13 repelling beads joined by 18 springs

Classical beads a to m move in three dimensions. Each of the springs ab, ai, am, bc, bk, cd, cm, de, dl, ef, ek, fg, fl, gh, gj, hi, hk, ij has the energy r²/2, and each of the 78 pairs of beads adds 1/r, r being their distance. Springs can cross. Enclose the lowest energy E₀.

Bounds are rounded outwards (lower ones down, upper ones up), the best c down, and energies in other dimensions up. Gaps come from the printed bounds.

For any w > 0, 1/r ≥ m(w) − wr²/2 with m = (3/2)w^(1/3), and equality at w = 1/r³. Giving each pair a weight w leaves Σ m(w) plus a quadratic form in the positions, with the matrix Ω = L − L(w), where L is the springs' graph Laplacian and L(w) that of the weights. So Ω ⪰ 0 proves E₀ ≥ Σ m(w).

Equal weights. The degrees are 3, 3, 3, 3, 3, 3, 3, 3, 3, 2, 3, 2, 2, and det(λ − L) = λ(λ − 4)(λ³ − 10λ² + 30λ − 26)(λ⁴ − 11λ³ + 40λ² − 56λ + 23)². Its lowest nonzero root, 0.6911, must cover the eigenvalue 13w of L(w), so w = 0.05316 (rounded down) and E₀ ≥ 43.99.

Paths. There are 18, 27, 24, 9 pairs at graph distances D = 1, 2, 3, 4. Try w = c/D³. By Cauchy–Schwarz a pair's r² is at most D times the sum of r² along a shortest path, so it loads each spring there by c/D², shared equally among such paths. The loads, divided by c, are
ai cd fg: 1 + 4/4 + 5/9 + (10/3)/16 = 2.7639
bk ek hk: 1 + 4/4 + 5/9 + (2/3)/16 = 2.5972
ab bc de ef gh hi: 1 + 3/4 + (7/2)/9 + (5/3)/16 = 2.2431
am cm dl fl gj ij: 1 + 2/4 + (7/2)/9 + (7/3)/16 = 2.0347
Loads up to 1 keep Ω ⪰ 0, so c ≈ 0.3618. The unrounded c gives m ≈ 1.0689, 0.5344, 0.3563, 0.2672 and E₀ ≥ 44.62. Testing Ω directly allows c = 0.5037, for 49.82.

Free weights. E is convex in the Gram matrix of the beads, so its minimum in 12 dimensions is easy to find, and its unrounded distances give the best w, here rounded down.
pairs | D | r | w | m
ab bc de ef gh hi | 1 | 1.301 | 0.454 | 1.1529
ai cd fg | 1 | 1.628 | 0.231 | 0.9204
am cm dl fl gj ij | 1 | 1.348 | 0.408 | 1.1125
bk ek hk | 1 | 1.391 | 0.371 | 1.0778
ac df gi | 2 | 2.032 | 0.119 | 0.7378
ah bd bi ce eg fh | 2 | 2.318 | 0.0802 | 0.6469
aj cl dm fj gl im | 2 | 2.885 | 0.0416 | 0.5197
ak ck dk fk gk ik | 2 | 2.225 | 0.0907 | 0.6739
be bh eh | 2 | 2.263 | 0.0863 | 0.6629
bm el hj | 2 | 1.563 | 0.262 | 0.9598
ad ag cf ci dg fi | 3 | 3.177 | 0.0311 | 0.4717
ae bf bg ch dh ei | 3 | 3.158 | 0.0317 | 0.4747
bj bl ej em hl hm | 3 | 3.389 | 0.0257 | 0.4427
jk kl km | 3 | 2.853 | 0.043 | 0.5255
jl jm lm | 3 | 3.995 | 0.0156 | 0.3748
af cg di | 4 | 3.661 | 0.0203 | 0.4092
al cj dj fm gm il | 4 | 4.055 | 0.0149 | 0.3691
Ω has the diagonal 1.446, 1.011, 1.446, 1.446, 1.011, 1.446, 1.446, 1.011, 1.446, 0.683, 1.214, 0.683, 0.683, and exact elimination finds only the positive pivots 1.45, 0.805, 1.12, 0.982, 0.757, 1.11, 0.957, 0.692, 0.693, 0.002, 0.001, 0.001. So E₀ ≥ 52.189. Weights of 14 digits (0.01 s) give 52.215487, and with the best of 150 descents in 3D,
52.215487 ≤ E₀ ≤ 52.215488.

Relative to the upper bound, the gap is 16% with equal weights, 15% with paths, 4.6% with the best c and under 0.0001% with free weights. The relaxed optimum spans 3 dimensions (numerically), with Σx² = 20.6, 20.6, 3.52 along its principal axes. The best energies found in 1D (76.3649) and in 2D (52.6401) obey the same bound.